Ground-state bootstrap of a circuit of four Josephson junctions on three islands

Superconducting islands 1, 2 and 3 and the ground, 0, are joined by the junctions 1–2, 1–3, 2–0 (area 0.5) and 2–3 (flux phase π). A junction of the default area, 1, has capacitance C and Josephson energy 4, in units of e²/2C. A further capacitance C joins each of 1–0, 2–0 and 3–0. H = 4nᵀc⁻¹n + V, where c is the capacitance matrix in units of C, nⱼ = −i ∂/∂φⱼ counts Cooper pairs, with no cut-off, and
  V = −2 cos φ₂ − 4 cos(φ₁ − φ₃) − 4 cos(φ₁ − φ₂) + 4 cos(φ₂ − φ₃).
Bound the ground energy E₀ on both sides.

Bounds, including derived ones, are rounded outwards (lower ones down, upper ones up). Gaps and growth factors come from the printed numbers.

Here c = [3, −1, −1; −1, 3.5, −1; −1, −1, 3], so the charging energy is 1.9n₁² + 1.6n₁n₂ + 1.8n₁n₃ + 1.6n₂² + 1.6n₂n₃ + 1.9n₃². The ground state is invariant under (φ₁, φ₂, φ₃) → (−φ₁, −φ₂, −φ₃) and (φ₁, φ₃) → (φ₃ + π, φ₁ + π). For an angle θ, write i[H, θ] = 2κm with [θ, m] = i, and V′ = i[m, V]. The stationarity of m sin tθ is the recursion 2κt⟨m cos tθ m⟩ = ⟨V′ sin tθ⟩ − ½κt³⟨cos tθ⟩. For instance, at t = 1:
  θ = φ₁ − φ₃: κ = 2, m = 0.5n₁ − 0.5n₃, V′ = 4 sin(φ₁ − φ₃) + 2 sin(φ₁ − φ₂) − 2 sin(φ₂ − φ₃)
    ⟨m cos θ m⟩ = 0.5 − 0.25⟨cos(φ₁ − φ₃)⟩ − 0.25⟨cos(φ₁ − φ₂)⟩ + 0.25⟨cos(φ₂ − φ₃)⟩ − 0.5⟨cos(2φ₁ − 2φ₃)⟩ − 0.25⟨cos(2φ₁ − φ₂ − φ₃)⟩ + 0.25⟨cos(φ₁ + φ₂ − 2φ₃)⟩
  θ = φ₁ − φ₂: κ = 1.9, m = (11n₁ − 8n₂ + n₃)/19, V′ = (−16 sin φ₂ + 40 sin(φ₁ − φ₃) + 76 sin(φ₁ − φ₂) + 36 sin(φ₂ − φ₃))/19
    ⟨m cos θ m⟩ = (760 + 160⟨cos φ₁⟩ − 360⟨cos(φ₁ − φ₃)⟩ − 361⟨cos(φ₁ − φ₂)⟩ + 400⟨cos(φ₂ − φ₃)⟩ − 160⟨cos(φ₁ − 2φ₂)⟩ − 400⟨cos(2φ₁ − φ₂ − φ₃)⟩ − 760⟨cos(2φ₁ − 2φ₂)⟩ + 360⟨cos(φ₁ − 2φ₂ + φ₃)⟩)/1444

For a real periodic F, H is the local energy ε = (H exp F)/exp F plus a positive form in the operators ∂ⱼ − ∂ⱼF. Take
  F = 0.5 cos φ₂ + 0.7 cos(φ₁ − φ₃) + 0.8 cos(φ₁ − φ₂) − 0.8 cos(φ₂ − φ₃)
  ∂₁F = −0.7 sin(φ₁ − φ₃) − 0.8 sin(φ₁ − φ₂)
  ∂₂F = −0.5 sin φ₂ + 0.8 sin(φ₁ − φ₂) + 0.8 sin(φ₂ − φ₃)
  ∂₃F = 0.7 sin(φ₁ − φ₃) − 0.8 sin(φ₂ − φ₃)
  ε = −1.906 − 0.32 cos φ₁ − 1.2 cos φ₂ + 0.32 cos φ₃ − 2.024 cos(φ₁ − φ₃) − 1.92 cos(φ₁ − φ₂) + 0.2 cos 2φ₂ + 1.92 cos(φ₂ − φ₃) + 0.32 cos(φ₁ − 2φ₂) − 0.32 cos(2φ₂ − φ₃) + 0.49 cos(2φ₁ − 2φ₃) + 0.56 cos(2φ₁ − φ₂ − φ₃) + 0.608 cos(2φ₁ − 2φ₂) − 0.56 cos(φ₁ + φ₂ − 2φ₃) − 0.576 cos(φ₁ − 2φ₂ + φ₃) + 0.608 cos(2φ₂ − 2φ₃)
A sum of squares proves ε ≥ −5.11, so E₀ ≥ −5.11.

At level L, an operator O combines products of up to L of V's exponentials, and of up to L − 1 with one nⱼ. Every state has ⟨O†O⟩ ≥ 0, and the ground state is stationary and has ⟨O†[H, O]⟩ ≥ 0 too. The least and greatest ⟨H⟩ that they allow bound E₀, by exactly checked semidefinite duals. The gap is from the lower bound to the best trial energy, relative to the zero-point energy, E₀ − min V ≈ 3.82.

L | operators | lower, from ⟨O†O⟩ alone | lower | upper | gap | seconds
1 | 12 | −5.05 | −4.72 | none | 0.14 | 0.1
2 | 62 | −4.251 | −4.194 | −2.86 | 0.0047 | 2

Trial states give E₀ ≤ −2.65 (a product state) and E₀ ≤ −4.176 (all |nⱼ| ≤ 9). With constraints left out at level 2:

restriction | lower | distance from the best trial energy grows by
no exponential multiplies an nⱼ | −4.29 | ×6.3
only multiples of one term's angle | −4.215 | ×2.2
⟨O†[H, O]⟩ ≥ 0 only at level 1, stationarity kept | −4.247 | ×3.9
no new operator uses φ₁ − φ₂ or φ₂ − φ₃ | −4.41 | ×13
no new operator uses φ₂ | −4.31 | ×7.4

The constraints bound other means too. The last two columns are uncertified.

mean of | certified at level 2, with ⟨H⟩ ≤ the trial energy | an optimum of ⟨O†O⟩ ≥ 0 at level 1 | product state
cos(φ₁ − φ₂) | [0.345, 0.417] | 0.41 | 0.32
cos(φ₁ − φ₃) | [0.23, 0.38] | 0.38 | 0.16
cos φ₂ | [0.650, 0.706] | 0.70 | 0.80
n₁² | [0.302, 0.376] | 0.30 | 0.33
n₁n₂ | [−0.191, −0.139] | −0.12 | 0 within 10⁻⁴

O = 0.9 sin(φ₁ − φ₃) − sin(φ₁ − φ₂) + sin(φ₂ − φ₃) has zero mean, ⟨O[H, O]⟩ ≤ 2.921 and ⟨O²⟩ ≥ 3.128, so E₁ − E₀ ≤ 0.934 (diagonalization gives 0.660). With a flux phase of 0 on junction 2–3 instead, level 2 and a trial state put E₀ in [−8.4095, −8.3995], lower by at least 4.20. The harmonic approximation min V + ½Σω, with min V ≈ −8 and ω ≈ 1.92, 3.46, 3.73, gives −3.445, which is provably too high.